The Ising ferromagnet in a field on the trellis lattice, from its Lee–Yang zeros

The infinite trellis lattice has sites A and B in each cell (r₁,r₂). The bonds are A–A(1,0), A–B, A–B(−1,0), A–B(0,−1), B–B(1,0) and their translates, where a bare letter means cell 0. Relative to all spins up, each bond of unlike spins has weight u = e^(−2βJ) = 3/5, and each down spin z = e^(−2βh) = 2/3. Bound p = lim (ln Z)/N per site.

Bounds are rounded outwards (lower ones down, upper ones up), and the table's gaps come from the printed numbers.

By Lee and Yang all zeros lie at z = e^(iθ), so p is the mean of g(x) = ½ ln(1/9 + (2/3)x) over x = 2 − 2cos θ in [0, 4], and g's derivatives alternate in sign. The cluster expansion p = Σ bₖzᵏ gives cₖ = ⟨cos kθ⟩ = −k bₖ, and then ⟨x⟩ = 2 − 2c₁, ⟨x²⟩ = 6 − 8c₁ + 2c₂, and so on.

A cell has two sites of coordination 5, five bonds, two triangles and three four-rings. Expanding the density of down spins on Weitz's tree of self-avoiding walks gives:
b₁ = u⁵, so c₁ = −243/3125
b₂ = (5/2)u⁸ − 3u¹⁰, so c₂ ≈ −0.04770
b₃ = u⁹ + 7u¹¹ − 22u¹³ + (43/3)u¹⁵, so c₃ ≈ −0.04044
b₄ = u¹⁰ + (11/2)u¹² + 12u¹⁴ − (481/4)u¹⁶ + 185u¹⁸ − (167/2)u²⁰, so c₄ ≈ −0.03694
b₅ = u¹¹ + 7u¹³ + 17u¹⁵ − 39u¹⁷ − 498u¹⁹ + 1537u²¹ − 1568u²³ + (2716/5)u²⁵, so c₅ ≈ −0.03347
b₆ = u¹² + (19/2)u¹⁴ + 31u¹⁶ − (59/2)u¹⁸ − 475u²⁰ − (2411/2)u²² + (57815/6)u²⁴ − (35295/2)u²⁶ + 13472u²⁸ − 3792u³⁰, so c₆ ≈ −0.03076
The next cₖ are about −0.0286, −0.0269, −0.0255.

For k = 0, 1, …, the moments mₖ = ⟨xᵏ⟩ begin 1, 6736/3125, then about 6.52668, 21.8413, 76.6110, 276.179. The means of (4 − x)xᵏ begin 5764/3125, then about 2.09540, 4.26545, 10.7541, 30.2654. These means, and the rules and series below, use the unrounded cₖ.

A Gauss, Radau or Lobatto rule replaces the spectrum by a few weighted nodes with the same moments up to order K, fixing none, one or both ends of x's range as nodes. The others are the roots of a polynomial that is orthogonal under the weight which vanishes at those ends. The rule integrates a Hermite interpolant of g, whose remainder has one sign, so rules with a node at 0 give lower bounds and the others upper bounds.
K = 1: Lobatto gives 0.4611 g(0) + 0.5389 g(4) ≈ −0.507 + 0.275, so p ≥ −0.232.
   Gauss gives g(2.156), so p ≤ 0.219.
K = 2: Radau gives 0.2881 g(0) + 0.7119 g(3.028) ≈ −0.317 + 0.269, so p ≥ −0.048.
   Radau gives 0.6440 g(1.136) + 0.3560 g(4) ≈ −0.045 + 0.182, so p ≤ 0.137.
K = 3: Lobatto gives 0.2038 g(0) + 0.52402 g(2.0356) + 0.2722 g(4) ≈ −0.2239 + 0.1006 + 0.1390, so p ≥ 0.015.
   Gauss, from the roots of x² − 4.1336x + 2.3834, gives 0.4677 g(0.6927) + 0.5323 g(3.441) ≈ −0.130 + 0.234, so p ≤ 0.104.
K = 4: Radau, from the roots of x² − 5.0395x + 5.1262, gives 0.15416 g(0) + 0.41197 g(1.414) + 0.43387 g(3.626) ≈ −0.1694 + 0.0108 + 0.2012, so p ≥ 0.042.
   Radau, from the roots of x² − 3.1344x + 1.2483, gives 0.3636 g(0.4682) + 0.4202 g(2.666) + 0.2162 g(4) ≈ −0.156 + 0.134 + 0.110, so p ≤ 0.088.

Gaps are relative to the last row's midpoint, p ≈ 0.0699.
K | p ≥ | p ≤ | gap/p
5 | 0.055 | 0.080 | 36%
6 | 0.061 | 0.076 | 21%
7 | 0.0654 | 0.0734 | 11%
8 | 0.0673 | 0.0720 | 6.7%
9 | 0.0685 | 0.0713 | 4.0%
These rules and 9 exact moments took 1 s. Up to K = 2 the lower rules don't beat the trivial p ≥ 0. The cluster expansion begins with about 0.05184 + 0.01060 + 0.003994 + 0.001824 ≈ 0.06826. Over a range of z, until the bounds grow wide, K = 8 gives:
z | p ≥ | p ≤
1/10 | 0.008028 | 0.008029
1/4 | 0.021185 | 0.021186
1/2 | 0.04723 | 0.04762
2/3 | 0.0673 | 0.0720
3/4 | 0.076 | 0.089

The magnetization is M = ⟨(5/9)/(1/9 + (2/3)x)⟩. That function's derivatives have the opposite signs, so the K = 9 rules swap sides and give 0.772 ≤ M ≤ 0.825. Using only |cₖ| ≤ 1 beyond order 9 would leave a gap of 0.0090 in p, 3.2 times the one in the row K = 9.